Ground state of a quantum graph with three independent loops and five Dirichlet ends

The wires are BC, CD, EF, EG, JM, KN, CO, LO of length 1; AB, BE, FH, GI, GM, HJ, HM, JK, KL, LN, EO, FO, NO of length 2. On each, the Hamiltonian is −d²/dx². At an end marked O, ψ = 0. At the vertices A to N, ψ is continuous and its outgoing slopes add up to zero. Bound the lowest level λ₁.

Bounds are rounded outwards (lower ones down, upper ones up), and the tabulated energies are rounded up. Gaps come from the printed bounds.

The total length is 34, and cutting AB, CD or GI would isolate a part from O, so rearrangement onto an interval with one free end gives λ₁ ≥ π²/4624 ≥ 0.00213.

The torsion function w solves −w″ = 1. Its vertex values, named after the vertices, obey Σ(own − neighbour's)/ℓ = Σℓ/2, summed over a vertex's wires, of lengths ℓ:

A − B = 2
−A + 4B − 2C − E = 5
−2B + 6C − 2D = 3
−2C + 2D = 1
−B + 6E − 2F − 2G = 6
−2E + 4F − H = 5
−2E + 4G − I − M = 5
−F + 3H − J − M = 6
−G + I = 2
−H + 4J − K − 2M = 5
−J + 4K − L − 2N = 5
−K + 4L − N = 5
−G − H − 2J + 4M = 5
−2K − L + 4N = 5

So (A, B, C, D, E, F, G, H, I, J, K, L, M, N) = (7812, 6600, 3906, 4209, 7746, 7524, 10596, 11574, 11808, 11508, 7320, 3938, 12054, 5402)/606.

wire | ℓ | w, with x from the first end | maximum | ∫w | ∫w²
AB | 2 | 1302/101 − x²/2 | 12.89 at A | 24.45 | 299.6
BC | 1 | 1100/101 − 797x/202 − x²/2 | 10.89 at B | 8.75 | 78.2
BE | 2 | 1100/101 + 393x/202 − x²/2 | 12.78 at x = 393/202 | 24.34 | 296.9
CD | 1 | 651/101 + x − x²/2 | 6.946 at D | 6.78 | 46.0
EF | 1 | 1291/101 + 27x/202 − x²/2 | 12.79 at x = 27/202 | 12.68 | 160.9
EG | 1 | 1291/101 + 1051x/202 − x²/2 | 17.49 at G | 15.22 | 233.4
FH | 2 | 1254/101 + 877x/202 − x²/2 | 19.10 at H | 32.18 | 525.3
GI | 2 | 1766/101 + 2x − x²/2 | 19.49 at I | 37.64 | 709.0
GM | 2 | 1766/101 + 445x/202 − x²/2 | 19.89 at M | 38.04 | 724.6
HJ | 2 | 1929/101 + 191x/202 − x²/2 | 19.55 at x = 191/202 | 38.76 | 751.1
HM | 2 | 1929/101 + 141x/101 − x²/2 | 20.073 at x = 141/101 | 39.66 | 786.5
JK | 2 | 1918/101 − 248x/101 − x²/2 | 18.99 at J | 31.74 | 511.6
JM | 1 | 1918/101 + 283x/202 − x²/2 | 19.89 at M | 19.52 | 381.3
KL | 2 | 1220/101 − 1085x/606 − x²/2 | 12.08 at K | 19.24 | 190.4
KN | 1 | 1220/101 − 1615x/606 − x²/2 | 12.08 at K | 10.58 | 112.8
LN | 2 | 1969/303 + 223x/101 − x²/2 | 8.914 at N | 16.08 | 130.3
CO | 1 | 651/101 − 1201x/202 − x²/2 | 6.446 at C | 3.31 | 14.4
EO | 2 | 1291/101 − 1089x/202 − x²/2 | 12.78 at E | 13.45 | 117.7
FO | 2 | 1254/101 − 526x/101 − x²/2 | 12.42 at F | 13.08 | 111.3
LO | 1 | 1969/303 − 3635x/606 − x²/2 | 6.498 at L | 3.33 | 14.6
NO | 2 | 2701/303 − 2095x/606 − x²/2 | 8.914 at N | 9.58 | 59.2

For a positive function, the least value of −w″/w is a lower bound (Barta), so λ₁ ≥ 1/max w ≥ 0.04981. As a trial state, w gives λ₁ ≤ ∫w/∫w² ≈ 418.4/6255, at most 0.06690.

Grounding one more vertex (ψ = 0 there) gives a lowest level of at most λ₂. The new torsion function peaks at 19.06 for A, 17.80 for B, 19.06 for C, 19.59 for D, 12.54 for E, 12.81 for F, 11.16 for G, 11.23 for H, 15.64 for I, 11.01 for J, 16.36 for K, 18.44 for L, 9.705 for M and 17.85 for N. With M grounded it has A = 75866/7817, B = 60232/7817, C = 37933/7817, D = 83683/15634, E = 50111/7817, F = 45119/7817, G = 51647/7817, H = 41169/7817, I = 67281/7817, J = 31486/7817, K = 45690/7817, L = 93913/23451, N = 121327/23451 and peaks at A, so Barta gives λ₂ ≥ 0.103.

With more digits, the energy of w is 418.407/6254.92 ≈ 0.0668925, and its variance is 34/6254.92 − 0.0668925² ≈ 0.0009611. Temple's bound is 0.0668925 − 0.0009611/(0.103 − 0.0668925), so λ₁ ≥ 0.04027, no better than Barta's 0.04981. Each further step solves −v″ = w and replaces w by v. The table gives its energy and variance, and Temple's bound both with λ₂ ≥ 0.103 and with λ₂ ≥ 0.179, which an exact count of levels proves.

step | upper | variance | lower, with 0.103 | with 0.179 | smaller gap/upper | time so far
1 | 0.066893 | 0.0009611 | 0.04027 | 0.05831 | 13% | <1 ms
2 | 0.06468 | 2.63×10⁻⁵ | 0.06399 | 0.06444 | 0.37% | 4 ms
3 | 0.0645451 | 1.83×10⁻⁶ | 0.064497 | 0.064529 | 0.025% | 8 ms
4 | 0.0645346375 | 1.531×10⁻⁷ | 0.0645306 | 0.0645332 | 0.0022% | 10 ms